An electron in a nanocrystal of cubic symmetry with 48 facets

In nm, the crystal is cut out by 2x + y ≤ 11 and 2x + y + z ≤ 14, with their images under every permutation and sign change of x, y and z. Bound the lowest eigenvalue λ of the continuum −∇² with hard walls, and the confinement energy 38.1λ/m meV for an effective mass of m = 0.067 electron masses.

Bounds are rounded outwards (lower ones down, upper ones up). Gaps, percentages and energies in meV come from the printed bounds.

facet | copies | corners | area | distance from (0, 0, 0) | copies×area/distance
2x + y = 11 | 24 | (4, 3, −3), (11/3, 11/3, −3), (11/3, 11/3, 3), (4, 3, 3), (11/2, 0, 0) | 13√5/2 | 11√5/5 | 780/11
2x + y + z = 14 | 24 | (4, 3, 3), (11/3, 11/3, 3), (7/2, 7/2, 7/2), (11/3, 3, 11/3) | √6/6 | 7√6/3 | 12/7

The volume is 572 + 56/3 = 1772/3, and a ball of that volume has a lower level (Faber–Krahn), so λ ≥ 0.3643. A trial state that is constant on scaled copies of the surface gives λ ≤ π²Σ(area/distance)/(3×volume) ≈ π²×72.623/(3×590.67), at most 0.4045.

The section at height z or −z has the area S = 242/3 − 2z² for 0 ≤ z ≤ 3, 338/3 − 56z/3 + 2z²/3 for 3 ≤ z ≤ 7/2, −18 + 56z − 10z² for 7/2 ≤ z ≤ 11/3, 356 − 112z + 8z² for 11/3 ≤ z ≤ 4 and 484 − 176z + 16z² for 4 ≤ z ≤ 11/2. By Faber–Krahn in the plane it costs at least V = (2.4048255…)²π/S, so the lowest level of −f″ + Vf is a lower bound. With each slab's least V, integrate −f″ + Vf = 0.339f downwards from f(11/2) = 0:

down to z | largest S | V ≥ | −f′/f
5.25 | 1.000 | 18.1 | 5.38
5 | 4.000 | 4.54 | 2.84
4.75 | 9.000 | 2.01 | 1.92
4.5 | 16.00 | 1.13 | 1.44
4.25 | 25.00 | 0.726 | 1.13
4 | 36.00 | 0.504 | 0.914
3.75 | 48.50 | 0.374 | 0.751
3.5 | 55.50 | 0.327 | 0.630
3.25 | 59.04 | 0.307 | 0.537
3 | 62.67 | 0.289 | 0.463
2.75 | 65.54 | 0.277 | 0.401
2.5 | 68.17 | 0.266 | 0.347
2.25 | 70.54 | 0.257 | 0.301
2 | 72.67 | 0.250 | 0.259
1.75 | 74.54 | 0.243 | 0.221
1.5 | 76.17 | 0.238 | 0.185
1.25 | 77.54 | 0.234 | 0.152
1 | 78.67 | 0.230 | 0.120
0.75 | 79.54 | 0.228 | 0.089
0.5 | 80.17 | 0.226 | 0.060
0.25 | 80.54 | 0.225 | 0.031
0 | 80.67 | 0.225 | 0.0021

With no node and f still growing at the middle, λ ≥ 0.339. Among states even under x → −x, y → −y and z → −z, Liu's Crouzeix–Raviart bound (13425 faces) puts the first two levels above 0.356 and 1.1. Given the second, Lehmann–Goerisch turns each Ritz upper bound into a lower one, here with polynomials on 150 tetrahedra:

degree | functions | lower | upper | gap/upper | time
2 | 184 | 0.3707 | 0.3795 | 2.3% | 40 ms
3 | 633 | 0.37353 | 0.37396 | 0.11% | 0.1 s
4 | 1520 | 0.373664 | 0.373759 | 0.025% | 0.2 s
6 | 5208 | 0.373700 | 0.373716 | 0.0043% | 1.2 s

With 0.373700 ≤ λ ≤ 0.373716, the energy is 212.507 to 212.517 meV, of which Faber–Krahn proves 97% and the slices 91%. The lowest level that is odd under x → −x lies in [0.76263, 0.76293], by the same method, so it is 221.15 to 221.34 meV higher.